Grand potential of free fermions on a two-dimensional net with coordination 3 and 5 at T = 1/4

The infinite net has sites A, B, C and D in each cell (r₁,r₂). The bonds are A–B, A–B(−1,0), A–C, A–C(0,−1), A–D(−1,−1), B–D, C–D and their translates, where a bare letter means cell 0. Spinless fermions hop with the one-particle matrix h, whose elements are −1 on every bond, at zero chemical potential. With Boltzmann's constant 1, bound W = −T ln 2 − Ω, where Ω is the grand potential per site.

Bounds are rounded outwards (lower ones down, upper ones up), and the gaps between them come from the printed numbers.

Over h's eigenvalues ε, Ω = ⟨ε⟩/2 − T⟨ln 2cosh(ε/2T)⟩. So W is the mean of g(x) = (1/4) ln cosh(2√x) over the spectrum of x = h². As a sum of T ln(1 + x/ν²) over Matsubara frequencies ν, g has derivatives of alternating sign. The absolute entries of h map the site weights (3, 2, 2, 2) to (10, 8, 8, 7), at most 4 times as much, so x ≤ 16.

Summing the squares in a row of hᵏ gives the diagonal of h²ᵏ.
At A, h²: 5×1² = 5; h⁴: 5² + 2² + 8×1² = 37; h⁶: 2×8² + 3×7² + 4×2² + 18×1² = 309; h⁸: 37² + 18² + 4×12² + 4×10² + 6×3² + 12×2² + 20×1² = 2791.
At B and C, h²: 3×1² = 3; h⁴: 3² + 2² + 8×1² = 21; h⁶: 8² + 7² + 6² + 2×2² + 16×1² = 173; h⁸: 21² + 16² + 6×10² + 2×9² + 4×3² + 9×2² + 22×1² = 1553.
At D, h²: 3×1² = 3; h⁴: 3² + 2² + 6×1² = 19; h⁶: 7² + 2×6² + 4×2² + 14×1² = 151; h⁸: 19² + 18² + 4×10² + 2×9² + 4×3² + 8×2² + 22×1² = 1337.

For k = 0, 1, …, the moments mₖ = ⟨xᵏ⟩ begin 1, 7/2, 49/2, 403/2, 3617/2, 34647/2, 349969/2, 3694187/2. The means of (16 − x)xᵏ begin 25/2, 63/2, 381/2, 2831/2, 23225/2, 204383/2.

A Gauss, Radau or Lobatto rule replaces the spectrum by a few weighted nodes with the same moments up to order K, fixing none, one or both ends of x's range as nodes. The others are the roots of a polynomial that is orthogonal under the weight which vanishes at those ends. The rule integrates a Hermite interpolant of g, whose remainder has one sign, so rules with a node at 0 give lower bounds and the others upper bounds.
K = 1: Lobatto gives (25/32) g(0) + (7/32) g(16), so W ≥ 0.399.
   Gauss gives g(7/2), so W ≤ 0.763.
K = 2: Radau gives (1/2) g(0) + (1/2) g(7), so W ≥ 0.574.
   Radau gives (625/674) g(63/25) + (49/674) g(16) ≈ 0.576 + 0.133, so W ≤ 0.709.
K = 3: Lobatto gives (463/1016) g(0) + 0.5234 g(127/21) + (35/1672) g(16) ≈ 0 + 0.553 + 0.038, so W ≥ 0.591.
   Gauss, from the roots of 49x² − 463x + 420, gives 0.66511 g(1.0165) + 0.3349 g(8.433) ≈ 0.2230 + 0.4282, so W ≤ 0.652.
K = 4: Radau, from the roots of 105x² − 1393x + 3706, gives 0.3786 g(0) + 0.4161 g(3.683) + 0.2053 g(9.584) ≈ 0 + 0.327 + 0.282, so W ≥ 0.609.
   Radau, from the roots of 1389x² − 11693x + 8298, gives 0.6132 g(0.7824) + 0.3789 g(7.636) + 0.007936 g(16) ≈ 0.1693 + 0.4579 + 0.0145, so W ≤ 0.642.
K = 5: Lobatto, from the roots of 8298x² − 96141x + 208541, gives 0.3474 g(0) + 0.3792 g(2.890) + 0.2697 g(8.696) + 0.003657 g(16) ≈ 0 + 0.2567 + 0.3509 + 0.0067, so W ≥ 0.614.
   Gauss, from the roots of 2806x³ − 48073x² + 201529x − 92972, gives 0.5393 g(0.5251) + 0.3562 g(5.885) + 0.1045 g(10.72) ≈ 0.1092 + 0.3703 + 0.1530, so W ≤ 0.633.
K = 6: Radau, from the roots of 23243x³ − 472019x² + 2648607x − 3375431, gives 0.2922 g(0) + 0.3323 g(1.801) + 0.3159 g(7.015) + 0.05964 g(11.49) ≈ 0 + 0.1658 + 0.3636 + 0.0907, so W ≥ 0.620.
   Radau, from the roots of 115909x³ − 1790485x² + 6680637x − 2673749, gives 0.51421 g(0.4538) + 0.32604 g(5.180) + 0.15811 g(9.814) + 0.0016355 g(16) ≈ 0.0925 + 0.3145 + 0.2203 + 0.0030, so W ≤ 0.631.

Gaps are relative to the last row's midpoint, W ≈ 0.625, and some odd K are skipped.
K | W ≥ | W ≤ | gap/W
6 | 0.620 | 0.631 | 1.8%
7 | 0.6215 | 0.6276 | 0.98%
8 | 0.6237 | 0.6270 | 0.53%
10 | 0.6247 | 0.6260 | 0.21%
12 | 0.62506 | 0.62549 | 0.069%
14 | 0.62518 | 0.62534 | 0.026%
16 | 0.625225 | 0.625285 | 0.0096%
18 | 0.625240 | 0.625264 | 0.0038%
20 | 0.6252459 | 0.6252545 | 0.0014%
These rules and 20 exact moments took 0.2 s. The high-temperature series begins 7/4 − 49/6 + 3224/45 − 245956/315 ≈ −715.6, with growing terms. At K = 8, knowing only x ≤ 32 gives W ≤ 0.6273, and having no ceiling W ≤ 0.6276, which multiply the gap by 1.1 and 1.2.

The derivatives of ½√x tanh(√x/2T) and of √x alternate too. At K = 20, the first gives the energy −0.757542 ≤ ⟨H − μN⟩ ≤ −0.757463 per site, hence for the entropy s = (⟨H − μN⟩ − Ω)/T, 0.16396 ≤ s ≤ 0.16432. The second gives −0.7802 ≤ Ω ≤ −0.7735 at T = 0.